Gap of an XYZ ferromagnet at its factorizing field on the cubic lattice with a site on every edge

Spins ½ sit on the cubic lattice with a site on every edge (each corner site has 6 neighbours; each edge site has 2 neighbours). H sums a term h over the bonds: P + 3Q, where P projects on |↑↑⟩ − 2|↓↓⟩ and Q on the singlet. Bound the least nonzero level Δ in the limit of large tori.

All bounds are rounded outwards (lower ones down, upper ones up). The percentage width comes from the printed bounds.

In Pauli matrices, h = 1 − (19/20)XX′ − (11/20)YY′ − (1/2)ZZ′ − (3/20)(Z + Z′). The two uniform products of |↑⟩ ± (√2/2)|↓⟩ have zero energy, and overlap by 1/3 per site.

Upper bounds. Call one ground state's spin 0 and the orthogonal spin 1. Then h gives 01 the energy 19/10 and 11 the energy 1/5, with amplitude −11/10 for 01 ↔ 10 and −√2/5 for 01 ↔ 11. Waves of a few flips become orthogonal to both ground states on large tori. One flip spread evenly over all sites costs 3 × 4/5 = 12/5. The normalized uniform waves of one flip on corner sites, one flip on edge sites and two on bonds have the matrix [[57/5,−11√3/5,−2√3/5], [−11√3/5,19/5,−2/5], [−2√3/5,−2/5,58/5]], whose lowest level gives Δ ≤ 2.18. The best one-flip Bloch wave found gives Δ ≤ 2.22. Bloch waves of all configurations within 1, 2, 3 moves of one flip (10, 46, 206 per cell, 0.07 s) give 2.18, 2.17, 2.16, and 98.6% of the best one's weight is on single flips. Allowing up to 4 moves gains nothing in the first 3 digits.

Lower bounds come from H² ≥ γH. In H², products of disjoint bonds are ≥ 0, and adjacent ones obey {h,h′} ≥ −c(h + h′), with c set by the worse parity sector of three spins:
on ↓↑↑, ↑↓↑, ↑↑↓, ↓↓↓: h + h′ = [[17,−15,0,−4], [−15,30,−15,0], [0,−15,17,−4], [−4,0,−4,16]]/10, {h,h′} = [[60,−255,241,−92], [−255,450,−255,120], [241,−255,60,−92], [−92,120,−92,128]]/100, c = 181/170
Also h ≤ h² ≤ 3h. So each bond is left with γ = 1 − 6 × 181/170 ≈ −5.4, which proves nothing.

Knabe's argument squares the star of bonds at each site, which counts each adjacent pair once and each h² twice. The star of 6 at corner sites has gap ≥ 1.087 and the star of 2 at edge sites has gap (57 − √1569)/20 ≥ 0.869. Then each bond is left with γ = 1.087 + 0.869 − 3 ≈ −1.0, which proves nothing.
The octagons of bonds have gap ≥ 1.278. Square each instead, with weight 1/4 so that no product is overcounted, correct the count of h², and pay c for the adjacent pairs left over. Then each bond is left with γ = 1 × 1.278 − 4 × 181/170 ≈ −3.0, which proves nothing.

A semidefinite program instead splits H² − γH, sharing out its nearby products and each P and Q among clusters so that every cluster's operator is ≥ 0:
clusters added | shapes so far | unknown weights | Δ ≥ | seconds
three connected sites | 2 | 4 | fails (≈ −3.6) | 0.01
a site with its neighbours and all their mutual bonds | 3 | 7 | 0.711 | 0.08
loops of 8 sites | 4 | 15 | 1.33 | 0.7
all connected sets of 4 | 6 | 27 | 1.33 | 0.7
all connected sets of 5 | 12 | 72 | 1.69 | 0.7
Without the products of disjoint bonds, the last row would give 0.717.

So 1.69 ≤ Δ ≤ 2.16, a width of 22% of the upper bound.